Envelope bounds from Coulomb and oscillator tangents

(a) A particle in four dimensions has H = −∇² + V with V = 2√(r² + 1) − 8/(r + 1) (ħ²/2m = 1). E(n, ℓ) is the level with n radial nodes and angular momentum ℓ. Enclose E(1, 0), E(1, 2) and E(2, 1).
(b) As in (a), with V = 2√(r² + 4) − 8/(r + 2).
(c) As in (a), with V = 2√(r² + 16) − 8/(r + 4).

Bounds are rounded outwards (lower ones down, upper ones up). Percentage gaps come from the rounded numbers as printed.

(a) Here V′ = 8/(r + 1)² + 2r/√(r² + 1), and
  (r²V′)′ = 2r²(2r² + 3)/(r² + 1)^(3/2) + 16r/(r + 1)³ ≥ 0
  (V′/r)′ = −2r/(r² + 1)^(3/2) − 8(3r + 1)/(r²(r + 1)³) ≤ 0
So V is convex in −1/r and concave in r². It lies above each tangent A − Z/r, with levels A − Z²/(2n + 2ℓ + 3)², and below each tangent B + ω²r², with levels B + ω(4n + 2ℓ + 4).

E(1, 0). The best Coulomb contact solves r³V′ = 25/2, near r = 1.64. At r = 3/2, Z = r²V′ = 72/25 + 27√13/26 and A = V + rV′ = 22√13/13 − 32/25, so E ≥ 22√13/13 − 32/25 − (72/125 + 27√13/130)² > 3.06. For the oscillator r³V′ = 32 near 2.32. At r = 5/2, ω² = V′/(2r) = 32/245 + 2√29/29 and B = V − rV′/2 = 33√29/58 − 152/49, so E ≤ 33√29/58 − 152/49 + 8√(32/245 + 2√29/29) < 5.64.

E(1, 2). The best Coulomb contact solves r³V′ = 81/2, near r = 2.53. At r = 5/2, Z = r²V′ = 200/49 + 125√29/58 and A = V + rV′ = 54√29/29 − 32/49, so E ≥ 54√29/29 − 32/49 − (200/441 + 125√29/522)² > 6.33. For the oscillator r³V′ = 72 near 3.12. At r = 3, ω² = V′/(2r) = 1/12 + √10/10 and B = V − rV′/2 = 11√10/10 − 11/4, so E ≤ 11√10/10 − 11/4 + 12√(1/12 + √10/10) < 8.32.

E(2, 1). The best Coulomb contact solves r³V′ = 81/2, near r = 2.53. At r = 5/2, Z = r²V′ = 200/49 + 125√29/58 and A = V + rV′ = 54√29/29 − 32/49, so E ≥ 54√29/29 − 32/49 − (200/441 + 125√29/522)² > 6.33. For the oscillator r³V′ = 98 near 3.48. At r = 7/2, ω² = V′/(2r) = 32/567 + 2√53/53 and B = V − rV′/2 = 57√53/106 − 200/81, so E ≤ 57√53/106 − 200/81 + 14√(32/567 + 2√53/53) < 9.51.

The bounds, and their gap as a share of the state's kinetic energy, are
level | lower | upper | numerical (uncertified) | kinetic energy (uncertified) | gap
E(1, 0) | 3.06 | 5.64 | 4.901 | 2.82 | 91%
E(1, 2) | 6.33 | 8.32 | 7.713 | 3.58 | 56%
E(2, 1) | 6.33 | 9.51 | 8.632 | 3.85 | 83%

(b) Here V′ = 8/(r + 2)² + 2r/√(r² + 4), and
  (r²V′)′ = 4r²(r² + 6)/(r² + 4)^(3/2) + 32r/(r + 2)³ ≥ 0
  (V′/r)′ = −2r/(r² + 4)^(3/2) − 8(3r + 2)/(r²(r + 2)³) ≤ 0
So V is convex in −1/r and concave in r².

E(1, 0). The best Coulomb contact solves r³V′ = 25/2, near r = 1.87. At r = 2, Z = r²V′ = 2 + 4√2 and A = V + rV′ = 6√2 − 1, so E ≥ 6√2 − 1 − (2/5 + 4√2/5)² > 5.14. For the oscillator r³V′ = 32 near 2.54. At r = 5/2, ω² = V′/(2r) = 32/405 + 2√41/41 and B = V − rV′/2 = 57√41/82 − 184/81, so E ≤ 57√41/82 − 184/81 + 8√(32/405 + 2√41/41) < 7.19.

E(1, 2). The best Coulomb contact solves r³V′ = 81/2, near r = 2.74. At r = 8/3, Z = r²V′ = 30848/2205 and A = V + rV′ = 7496/735, so E ≥ 7496/735 − (30848/19845)² > 7.78. For the oscillator r³V′ = 72 near 3.30. At r = 3, ω² = V′/(2r) = 4/75 + √13/13 and B = V − rV′/2 = 17√13/13 − 52/25, so E ≤ 17√13/13 − 52/25 + 12√(4/75 + √13/13) < 9.54.

E(2, 1). The best Coulomb contact solves r³V′ = 81/2, near r = 2.74. At r = 5/2, Z = r²V′ = 200/81 + 125√41/82 and A = V + rV′ = 66√41/41 − 64/81, so E ≥ 66√41/41 − 64/81 − (200/729 + 125√41/738)² > 7.67. For the oscillator r³V′ = 98 near 3.66. At r = 4, ω² = V′/(2r) = 1/36 + √5/10 and B = V − rV′/2 = 12√5/5 − 16/9, so E ≤ 12√5/5 − 16/9 + 14√(1/36 + √5/10) < 10.61.

The bounds, and their gap as a share of the state's kinetic energy, are
level | lower | upper | numerical (uncertified) | kinetic energy (uncertified) | gap
E(1, 0) | 5.14 | 7.19 | 6.808 | 2.35 | 87%
E(1, 2) | 7.78 | 9.54 | 9.142 | 3.15 | 56%
E(2, 1) | 7.67 | 10.61 | 10.037 | 3.46 | 85%

(c) Here V′ = 8/(r + 4)² + 2r/√(r² + 16), and
  (r²V′)′ = 4r²(r² + 24)/(r² + 16)^(3/2) + 64r/(r + 4)³ ≥ 0
  (V′/r)′ = −2r/(r² + 16)^(3/2) − 8(3r + 4)/(r²(r + 4)³) ≤ 0
So V is convex in −1/r and concave in r².

E(1, 0). The best Coulomb contact solves r³V′ = 25/2, near r = 2.20. At r = 7/3, Z = r²V′ = 392/361 + 686√193/1737 and A = V + rV′ = 484√193/579 − 288/361, so E ≥ 484√193/579 − 288/361 − (392/1805 + 686√193/8685)² > 9.08. For the oscillator r³V′ = 32 near 2.88. At r = 3, ω² = V′/(2r) = 167/735 and B = V − rV′/2 = 1669/245, so E ≤ 1669/245 + 8√(167/735) < 10.63.

E(1, 2). The best Coulomb contact solves r³V′ = 81/2, near r = 3.08. At r = 3, Z = r²V′ = 3006/245 and A = V + rV′ = 3172/245, so E ≥ 3172/245 − (334/245)² > 11.08. For the oscillator r³V′ = 72 near 3.65. At r = 7/2, ω² = V′/(2r) = 32/1575 + 2√113/113 and B = V − rV′/2 = 177√113/226 − 296/225, so E ≤ 177√113/226 − 296/225 + 12√(32/1575 + 2√113/113) < 12.49.

E(2, 1). The best Coulomb contact solves r³V′ = 81/2, near r = 3.08. At r = 3, Z = r²V′ = 3006/245 and A = V + rV′ = 3172/245, so E ≥ 3172/245 − (334/245)² > 11.08. For the oscillator r³V′ = 98 near 3.99. At r = 4, ω² = V′/(2r) = 1/64 + √2/8 and B = V − rV′/2 = 6√2 − 5/4, so E ≤ 6√2 − 5/4 + 14√(1/64 + √2/8) < 13.38.

The bounds, and their gap as a share of the state's kinetic energy, are
level | lower | upper | numerical (uncertified) | kinetic energy (uncertified) | gap
E(1, 0) | 9.08 | 10.63 | 10.466 | 1.85 | 84%
E(1, 2) | 11.08 | 12.49 | 12.309 | 2.61 | 54%
E(2, 1) | 11.08 | 13.38 | 13.107 | 2.93 | 78%